Bazley's bounds for two particles on a 3-sphere, with van der Waals repulsion

Two spin-½ fermions on the surface of a 3-sphere in ℝ⁴ have H = −½(∇₁² + ∇₂²) + V, with V = 20/r⁶ along the chord r, for unit radius. E is the second level of symmetry ¹P°, whose states are functions of r times z₁ + z₂.

Bounds are rounded outwards (lower ones down, upper ones up). Gaps come from the printed numbers.

Write the state as f(r) times the free state with orbital momenta 0 and 1. On f, H = 3/2 + K + V, and means ⟨…⟩ have the weight r²(4 − r²)^(3/2) on [0, 2]. Here Krᵏ = ¼k(k + 6) rᵏ − k(k + 1) rᵏ⁻², so Kr² = −6 + 4r². ⟨Krᵏ⟩ = 0 gives ⟨r²⟩ = 3/2, ⟨r⁴⟩ = 3, ⟨r⁶⟩ = 7, ⟨r⁸⟩ = 18 and ⟨r¹⁰⟩ = 99/2.

K has eigenfunctions f₀ = 1 and f₁ = 1 − (2/3)r², at 0 and 4, and ⟨f₁²⟩ = ⟨1 − (4/3)r² + (4/9)r⁴⟩ = 1 − 2 + 4/3 = 1/3. If P projects on the first n, Schwarz's inequality gives Bazley's V ≥ P(PV⁻¹P)⁻¹P. K plus this smaller operator is an n × n matrix with all other levels untouched, so its levels are lower bounds. V⁻¹ = r⁶/20 needs
⟨f₀|r⁶|f₀⟩ = ⟨r⁶⟩ = 7
⟨f₀|r⁶|f₁⟩ = ⟨r⁶ − (2/3)r⁸⟩ = 7 − 12 = −5
⟨f₁|r⁶|f₁⟩ = ⟨r⁶ − (4/3)r⁸ + (4/9)r¹⁰⟩ = 7 − 24 + 22 = 5.
Normalized, V⁻¹ ≈ [[0.3500, −0.4330], [−0.4330, 0.7500]], which is inverted before rounding.
For n = 2, inverting and adding K gives [[10.0000, 5.7735], [5.7735, 8.6667]], with second eigenvalue 9.33335 + √(0.66665² + 5.7735²) ≈ 15.145. Merging all its eigenvalues, 3.521 and 15.145, with the untouched 10, 18, … leaves E − 3/2 ≥ 10.000.

Against the weight's r², ⟨r⁻⁶⟩ diverges, so first-order theory gives no upper bound. Here are the bounds on E − 3/2, with gaps relative to V's shift of this level, about 8.28.
n | lower | below the final upper bound
2 | 10.000 | 28%
3 | 10.812 | 18%
4 | 11.924 | 4.3%
8 | 12.2760 | 0.097%
16 | 12.2840168 | 0.00011%
32 | 12.284025697 | 4.2×10⁻⁷%
Inner projections and Rayleigh–Ritz on 24 powers of r, odd ones included and the trial ones starting at r² (0.26 s), give 12.284025677 ≤ E − 3/2 ≤ 12.284025732. Altogether 13.784025697 ≤ E ≤ 13.784025732.